A renormalized lower bound for the spin-1 Heisenberg chain with a field along z and a Dzyaloshinskii–Moriya term

Each site n ∈ ℤ has a spin Sₙ of length 1 (ħ = 1), and

H = Σₙ [Sₙ·Sₙ₊₁ − 1.5 Sᶻₙ + SᶻₙSˣₙ₊₁ − SˣₙSᶻₙ₊₁].

Bound the ground-state energy per site, e, by consistent marginals that a matrix-product tensor compresses.

Bounds are rounded outwards (lower ones down, upper ones up). Gaps come from the printed numbers.

Take the matrix-product state with A(+) = [[5, 3], [−3, −1]], A(0) = [[0, −4], [−4, 0]] and A(−) = [[−2, 3], [−3, 4]]. On the entries 11, 12, 22 of a symmetric M, its transfer map M → ΣAMAᵀ is [[29, 18, 34], [−9, −15, 9], [34, −18, 17]], with leading eigenvalue 57.49. Contracting with the left and right fixed points [[0.541, 0.010], [0.010, 0.459]] and [[0.541, −0.010], [−0.010, 0.459]] (shown rounded) gives ⟨Sₙ·Sₙ₊₁⟩ = −0.9173, ⟨Sᶻₙ⟩ = 0.0776 and ⟨SᶻₙSˣₙ₊₁ − SˣₙSᶻₙ₊₁⟩ = −0.7358, so e ≤ −1.769. Bond dimension χ = 48 gives e ≤ −1.908. The best product state found has −1.538, which puts the correlation energy at about 0.370. Gaps to −1.908, in brackets below, are fractions of that.

Minimizing the energy over density matrices of a window whose left and right marginals agree gives e ≥ −2.563 on 2 sites (177%), −2.040 on 3 (36%), −1.985 on 4 (21%) and −1.952 on 5 (12%), the last in 11 s.

Beyond four sites, keep only ω = (1⊗W⊗1)ρ(1⊗W⊗1)ᵀ, of side 9χ², where W sends the inner spins to the product of their matrices: ++ → [[16, 12], [−12, −8]], +0 → [[−12, −20], [4, 12]], +− → [[−19, 27], [9, −13]], 0+ → [[12, 4], [−20, −12]], 00 → [[16, 0], [0, 16]], 0− → [[12, −16], [8, −12]], −+ → [[−19, −9], [−27, −13]], −0 → [[−12, 8], [−16, 12]], −− → [[−5, 6], [−6, 7]], and so on. If R and L multiply in one more spin's matrix on the right and on the left, the next length's ω′ ⪰ 0 has tr_right ω′ = (1⊗R)ω(1⊗R)ᵀ and tr_left ω′ = (L⊗1)ω(L⊗1)ᵀ. The true state meets all these conditions whatever the tensor, so each entry below is a lower bound on e. A column ends when it stalls, closes the gap or grows costly.

sites | side of ρ | the tensor above | a χ = 3 tensor with energy −1.829
6 | 729 | −1.949 (11%), 0.3 s | −1.945 (10%), 2 s
8 | 6561 | −1.943 (9.5%), 0.6 s | −1.932 (6.5%), 4 s
12 | 3¹² | −1.942 (9.2%), 0.8 s | −1.923 (4.1%), 8 s
16 | 3¹⁶ | −1.942 (9.2%), 1 s | −1.922 (3.8%), 17 s
24 | 3²⁴ | not run | −1.921 (3.5%), 25 s

Compression leaves a gap of 0.013 at best in this table, 3.4 times smaller than the 0.044 of five full sites. A random χ = 2 tensor gives −1.955 (13%) on 12 sites. Altogether −1.921 ≤ e ≤ −1.908. The lower bound comes from the table's entry for 24 sites and χ = 3, and the upper from the state with χ = 48, by separate certificates that are not printed.

uncertified mean | optimum on 24 sites, χ = 3 | a trial state of large χ
Sₙ·Sₙ₊₁ | −0.9961 | −0.9799
Sᶻₙ | 0.1324 | 0.1315
SᶻₙSˣₙ₊₁ − SˣₙSᶻₙ₊₁ | −0.7256 | −0.7312